Quantum Max Cut on a triangle-free graph with 8 vertices and 10 edges

On 8 qubits, hᵢⱼ = (1 − SWAPᵢⱼ)/2 projects on a singlet. Bound the top eigenvalue λ of Σ hᵢⱼ over the 10 edges 1–2, 1–8, 2–3, 3–4, 3–7, 4–5, 4–8, 5–6, 6–7, 7–8.

Bounds are rounded outwards (lower ones down, upper ones up). Percentages come from the printed bounds, and the share of λ that the matching achieves is rounded down.

Any state's score bounds λ from below. A maximum cut, {1,3,5,6,8} | {2,4,7}, misses 1–8, 5–6, and scores 8/2 as a product state. Singlets on the matching 1–2, 3–7, 4–8, 5–6 leave 1/4 on the other edges, and score 4 + 6/4 = 5.5.

From above, a star of d edges has Σh ≤ (d+1)/2, so the positive parts of 2⟨h⟩ − 1 form a fractional matching. Its dual, yᵢ + yⱼ ≥ 1 with y = 1/2 on every vertex, gives λ ≤ (10 + 4)/2 = 7.

Squares of Hermitian operators are nonnegative, and expand by h² = h and {hᵢⱼ, hᵢₖ} = (hᵢⱼ + hᵢₖ − hⱼₖ)/2. Images are under the 8 symmetries generated by (4 7)(5 6), (1 2)(3 8) and (1 5)(2 6)(3 7)(4 8).
  (3 − 2(h₁₂ + h₁₈))² = 9 − 6(h₁₂ + h₁₈) − 2h₂₈, weight 1, 4 images
  (2 − (h₁₈ + h₄₈ + h₇₈))² = 4 − 2(h₁₈ + h₄₈ + h₇₈) − 0.5(h₁₄ + h₁₇ + h₄₇), weight 3, 4 images
The weighted sum is ≥ 0, with constant 4×9 + 4×3×4 = 84. Dropping non-edges, each coefficient of −h should reach 12:
  1–2, 5–6: 2×6 = 12
  1–8, 2–3, 4–5, 6–7: 6 + 3×2 = 12
  3–4, 3–7, 4–8, 7–8: 2×3×2 = 12
So λ ≤ 84/12 = 7.

Diagonalization certifies 6.16424 ≤ λ ≤ 6.16425. Measured from the lower end, the stars are 14% off and these squares 14%. At level k of a hierarchy, a semidefinite program finds the best sum of squares of degree-k polynomials in Paulis or swaps:
  Pauli level 1 (7 moments): λ ≤ 8.2427, 34% off
  swap level 1 (45 moments): λ ≤ 6.2801, 1.9% off
  Pauli level 2 (45 moments): λ ≤ 6.1698, 0.090% off
  swap level 1 plus products of two edges (91 moments): λ ≤ 6.16425, <0.001% off

Uncertified ⟨h⟩ at swap level 1 (in brackets, the top eigenstate), for one edge of each symmetry class: 0.76 (0.97) on 1–2, 0.57 (0.33) on 1–8, 0.62 (0.72) on 3–4. The relaxation puts 4.013 on the 10 pairs within {1,2,3,4,8}, where a total spin ≥ 1/2 allows (5 − 1)(5 + 3)/8 = 4. That constraint with its symmetry images gives 6.2740, closing 5% of the gap. Summed before rounding, the relaxation puts 3.140 on 1–2, 1–8, 2–3, 3–4, 4–8, whose top eigenvalue is ≈ 3.118. That constraint with its symmetry images gives 6.2361, closing 38% of the gap.

Total spin 4 scores 0. For each lower total spin S, the top eigenvalue, and its bound from swap level 1 with ⟨hS²⟩ = S(S+1)⟨h⟩ imposed:
  S = 3, irrep [7,1], dimension 8 − 1 = 7: x/2 ≈ 2.618, where x² − 6x + 4 = 0; bound 2.619
  S = 2, irrep [6,2], dimension 28 − 8 = 20: x/2 ≈ 4.399, where x³ − 16x² + 72x − 76 = 0; bound 4.607
  S = 1, irrep [5,3], dimension 56 − 28 = 28: 5.650; bound 5.850
  S = 0, irrep [4,4], dimension 70 − 56 = 14: x/2 ≈ 6.164, where x³ − 22x² + 140x − 256 = 0; bound 6.235
Only S = 0 has a bound reaching λ.

By the printed squares alone, the matching achieves 5.5/7 ≥ 78.5% of λ.